A particle in a polyiamond of 13 triangles

·· ▼A ▲B ▼C ·· ··
·· ▲D ▼E ▲F ▼G ··
▲H ▼I ▲J ▼K ▲L ▼M

These equilateral triangles of side 1 are joined along their common edges. Bound the lowest eigenvalue λ₁ of the continuum −∇² with hard walls. How much must be known about the higher levels?

Bounds are rounded outwards (lower ones down, upper ones up), and the tabulated levels μ are rounded down and Ritz values up. Gaps come from the printed bounds.

The area is 13√3/4, so Faber–Krahn gives λ₁ ≥ 3.227. Along the three lattice directions, chord lengths ℓ are at most (3, 3, 2) in B, E, I and K; (3, 2, 2) in D, F and J; (3, 3, 1) in H and L. Each chord costs at least π²/ℓ², |∇ψ|² is 2/3 of the three squared derivatives' sum, and no triangle, listed or not, has a smaller Σ1/ℓ² than the first, so λ₁ ≥ (2π²/3)(1/9 + 1/9 + 1/4) ≥ 3.107.

Crouzeix–Raviart functions are linear on each triangle and match only at edge midpoints. Their lowest level μ obeys μu = 16u − 4s, where s sums u over the other edges of an edge's two triangles. By Collatz–Wielandt, the largest s/u for any positive u on the 13 inner edges bounds μ from below:

edge | u | s | s/u ≤
AB | 35 | 35 + 73 = 108 | 3.086
BC | 35 | 35 + 73 = 108 | 3.086
BE | 73 | 35 + 35 + 67 + 89 = 226 | 3.096
DE | 67 | 73 + 44 + 89 = 206 | 3.075
DI | 44 | 67 + 28 + 41 = 136 | 3.091
EF | 89 | 73 + 67 + 55 + 80 = 275 | 3.090
FG | 55 | 89 + 80 = 169 | 3.073
FK | 80 | 89 + 55 + 55 + 49 = 248 | 3.100
HI | 28 | 44 + 41 = 85 | 3.036
IJ | 41 | 44 + 28 + 55 = 127 | 3.098
JK | 55 | 80 + 41 + 49 = 170 | 3.091
KL | 49 | 80 + 55 + 16 = 151 | 3.082
LM | 16 | 49 | 3.063

So μ ≥ 16 − 4×31/10 = 18/5, from FK. Liu's bound 1/λ₁ ≤ 1/μ + (0.1893h)² allows for what such functions miss on triangles of side h. With h = 1 it gives λ₁ ≥ 3.188. From above, take a continuous piecewise linear ψ with these values on the lattice with h = 1/2, where dots lie on the wall:

     ·   ·   ·   ·   ·
       ·   3   3   ·
         ·   8   ·   ·   ·
       ·  13  15   7   ·
     ·  12  19  15   ·   ·   ·
   ·   6  12  13   7   2   ·
 ·   ·   ·   ·   ·   ·   ·

With Σψ² = 1657 and Σψψ′ = 3436 over neighbouring pairs, λ₁ ≤ 32(4971 − 3436)/(4971 + 3436) ≤ 5.843. On finer meshes, the same two methods give:

h | edges | μ | lower | upper | gap/upper | time
1/2 | 65 | 4.505 | 4.330 | 5.837 | 26% | 20 ms
1/4 | 286 | 4.81436 | 4.763 | 5.271 | 9.6% | 10 ms
1/8 | 1196 | 4.930 | 4.916 | 5.100 | 3.6% | 30 ms
1/16 | 4888 | 4.975 | 4.971 | 5.043 | 1.4% | 0.2 s (also bounding λ₂ to λ₅)

The finest mesh also proves λ₂ ≥ ρ = 10.5. For a normalized trial state u of energy Λ < ρ and a field σ with div σ = −Λu, let η² = ∫|σ − ∇u|². Lehmann–Goerisch gives 1/λ₁ ≤ 1/Λ + ρη²/(Λ²(ρ − Λ)).

degree | triangles | η² | lower | upper Λ | gap/upper | time
2 | 52 | 0.12 | 4.87 | 5.10 | 4.5% | 10 ms
4 | 52 | 0.031 | 4.967 | 5.026 | 1.2% | 20 ms
2 | 112, graded | 0.021 | 4.985 | 5.0256 | 0.81% | 10 ms
4 | 172, graded | 0.00015 | 5.00653 | 5.00682 | 0.0058% | 20 ms

Keep degree 4 without grading, whose lowest Ritz values are 5.026, 10.63, 11.88 and 15.93. With n states, ρ must bound level n + 1 and exceed the n-th of these.

n | source of ρ | ρ | λ₁ ≥ | gap/5.026
1 | two equal discs (Krahn–Szegő) | 6.45 | 4.89 | 2.7%
1 | h = 1/2 | 8.50 | 4.951 | 1.5%
1 | h = 1/4 | 9.87 | 4.963 | 1.3%
1 | h = 1/16 | 10.5 | 4.967 | 1.2%
2 | h = 1/16 | 11.7 | 4.971 | 1.1%
4 | h = 1/16 | 19.9 | 4.984 | 0.84%